An exciton in a square quantum well in a magnetic field

An electron and a hole with m_h/m_e = 4 lie between hard walls at z = 0 and 0.25. With p their relative momentum in the plane and r their distance, H = ½(p + A)² − 0.4∂²/∂z_e² − 0.1∂²/∂z_h² − 1/r, and A = 0.25(−y, x), in effective atomic units. In the continuum, enclose E, the lowest level with L_z = 0 that is even about the midplane, measured from 8π² + 0.25.

Bounds are rounded outwards (lower ones down, upper ones up), with the costs Δ rounded down, and θ and the lowest K up. Percentages come from the printed bounds, and the one after “at most” is rounded up.

With ρ the distance in the plane, 1/r ≤ 1/ρ, and dropping the diamagnetic term gives the two-dimensional level n = 1/2, E ≥ −2 − 0.25, the last term being B(L_z − 1)/2.

Subband n is sin(nπz/0.25). The next six pairs of electron and hole subbands of even parity, (1, 3), (2, 2), (1, 5), (2, 4), (3, 1) and (3, 3), cost 8/5, 3, 24/5, 27/5, 32/5 and 8 times 8π² more than the lowest, or at least Δ = 126, 236, 378, 426, 505 and 631. Hydrogen's ground state and the diamagnetic inequality give ⟨1/r⟩ ≤ √(2⟨K⟩) for the whole kinetic energy K. The ratio of that bound to K's excess over the threshold falls as K grows. So in the higher subbands it is greatest at their lowest K, about 206, where it's √412/126 ≤ θ = 0.17. So 0.83Δ is left after the attraction. Let V(ρ) be the elements of 1/r from the lowest subband, with V₁ the diagonal one. Keeping that subband alone, the planar well of depth V₁ bounds E from above. Completing a square with each higher subband's remaining cost gives the deeper well W = V₁ + ΣV²/(0.83Δ), which bounds it from below. The table shows three of the V. Its W sums five, unrounded, and charges the rest of the variance to the sixth Δ.
ρ | 1/ρ | V₁ | V to (1, 3) | V to (2, 2) | V to (1, 5) | variance of 1/r | W | 0.93/ρ + 0.17 + 0.03125ρ²
0.01 | 100 | 32.1 | −6.7 | 13 | −0.14 | 650 | 34.2 | 93.2
0.02 | 50.0 | 24.1 | −4.2 | 7.9 | −0.13 | 180 | 24.8 | 46.7
0.03 | 33.3 | 19.7 | −2.9 | 5.4 | −0.12 | 69 | 20.0 | 31.2
0.05 | 20.0 | 14.5 | −1.6 | 2.9 | −0.099 | 17 | 14.6 | 18.8
0.09 | 11.1 | 9.51 | −0.63 | 1.1 | −0.061 | 2.2 | 9.53 | 10.5
0.2 | 5.00 | 4.78 | −0.11 | 0.19 | −0.016 | 0.062 | 4.79 | 4.82
0.3 | 3.33 | 3.26 | −0.038 | 0.065 | −0.0062 | 0.0073 | 3.26 | 3.27
0.5 | 2.00 | 1.98 | −0.0090 | 0.015 | −0.0016 | 4.1e-4 | 1.98 | 2.04
0.9 | 1.11 | 1.11 | −0.0016 | 0.0027 | −2.9e-4 | 1.3e-5 | 1.11 | 1.23
1 | 1.00 | 0.998 | −0.0012 | 0.0020 | −2.1e-4 | 6.9e-6 | 0.998 | 1.13
The last column is proved to exceed W, so E ≥ −0.25 − 0.17 − 0.93²/(2·0.5²) ≥ −2.15. The mean squared separation along z is 0.0625·(1/6 − 1/π²) ≈ 0.00408, so far out V₁ ≈ 1/ρ − 0.00204/ρ³.

Fine staircases put V₁'s level between −1.77769 and −1.77459, so E ≤ −1.77459. All the V² add up to the variance of 1/r in the lowest subband, so W's sum can stop after a few terms, with the remainder charged to the next Δ:
terms | next Δ | lower | gap/binding | seconds
0 | 126 | −1.79673 | 1.2% | 0.5
1 | 236 | −1.78849 | 0.78% | 0.4
2 | 378 | −1.78604 | 0.65% | 0.5
3 | 426 | −1.78559 | 0.62% | 0.5
5 | 631 | −1.78455 | 0.56% | 0.5
So one subband misses at most 0.57% of the binding energy, which is taken at the upper bound. The staircases' own error is 31% of the last gap.

The one-subband state has ⟨ρ⟩ ≈ 0.597 and ⟨V₁⟩ ≈ 2.82, and ⟨V²⟩/Δ is 0.15/126 ≈ 0.0012 for (1, 3), 0.54/236 ≈ 0.0023 for (2, 2), 4.0e-4/378 ≈ 1.1e-6 for (1, 5), 0.053/426 ≈ 1.2e-4 for (2, 4) and 0.15/505 ≈ 3.0e-4 for (3, 1) (uncertified).

Scaling the width, with each E measured from its own subband:
width | θ | lower | upper | gap/binding
0.075 | 0.049 | −2.04882 | −2.04638 | 0.12%
0.15 | 0.097 | −1.91637 | −1.91126 | 0.27%
0.2 | 0.13 | −1.84553 | −1.83821 | 0.40%
0.25 | 0.17 | −1.78455 | −1.77459 | 0.56%
0.3 | 0.2 | −1.7312 | −1.7182 | 0.76%